A one-dimensional cluster A₂B with contact forces

The real line holds two bosons A of mass 1 and one particle B of mass 2. H = Σpᵢ²/2mᵢ + Σgᵢⱼδ(xᵢ − xⱼ) over three pairs (ħ = 1), where g(AA) = −4 and g(AB) = −3. Is A₂B stable, and where is the bottom E of its spectrum?

Decimal bounds, including those on the margin of stability, are rounded outwards (lower ones down, upper ones up). Percentages come from the printed bounds.

A pair of reduced mass μ has the cusp exp(−κ|x|), with κ = −μg: κ(AA) = 4 × 1/2 = 2 and κ(AB) = 3 × 2/3 = 2. So A₂ is bound at −½ × 2 × 4 = −4 and AB is bound at −½ × 2 × 3 = −3.

Hall–Post: the internal kinetic energy is the sum of the pairs' relative ones with weights (mᵢ + mⱼ)/4, and each weight divides that pair's energy. That gives E ≥ −4/(1/2) − 2 × 3/(3/4) = −16.

Barta: E is at least the least Hψ/ψ of any positive ψ. The product ψ of the three cusps cancels every δ, and decays in each gap at the rate a = Σκ of the pairs spanning it. With vᵢ = −∂ᵢ ln ψ/mᵢ, the two orderings up to reflection have
ordering | a | v | Hψ/ψ = −Σ½mv² | probability
AAB | 4, 4 | −4, 0, 2 | −8 − 4 = −12 | 2/3
ABA | 4, 4 | −4, 0, 4 | −8 − 8 = −16 | 1/3
The least value, in ABA, proves E ≥ −16. The probabilities go as 1/Πa, halved for ABA with no separate mirror image, and averaging gives E ≤ −40/3 ≤ −13.3333.

The v need not be a gradient. Squaring ∂ᵢ + mᵢvᵢ proves E ≥ −max Σ½mv² whenever the separation speeds of two neighbours, before and after their exchange, add up to at least −2g: 8 for AA and 6 for AB. The optimum rounds to this, with v reversed and negated in mirror images.
ordering | v | Σ½mv²
AAB | −4.17, −0.17, 2.17 | 13.4178
ABA | −3.66, 0, 3.66 | 13.3956
In AAB, for instance, AA has 2 × 4 = 8 and AB has 2.34 + 3.66 = 6 with ABA. Hence E ≥ −13.4178.

For an upper bound, let the rate in a gap depend freely on the two groups that it separates: a = 3.9 for A–AB and 4.2 for B–A₂.
ordering | probability | v | Σ½mv² | contacts Σga
AAB | 0.6500 | −3.9, −0.3, 2.1 | 12.06 | −15.6 − 12.6 = −28.2
ABA | 0.3500 | −3.9, 0, 3.9 | 15.21 | −11.7 − 11.7 = −23.4
The unrounded entries give E ≤ −13.3575, and sums of 3, 8 and 24 such functions, with identical particles told apart and then symmetrized, give −13.3669, −13.3788 and −13.3805 (0.56 s).

Against E ≤ −13.3805, relative gaps are 20% for Hall–Post, 20% for Barta and 0.22% for the unrounded v, whose bound is −13.4096 (6 ms). Uncertified, the optimum's multipliers (and the trial state) give probability 0.628 (0.643) to AAB and 0.372 (0.357) to ABA, while ⟨δ⟩ is 2.62 (2.59) for AA and 2.72 (2.73) for AB.

Thresholds are −4 for B + A₂ and −3 for A + AB. So A₂B is stable, by at least 9.3805 and at most 9.4096, against B + A₂.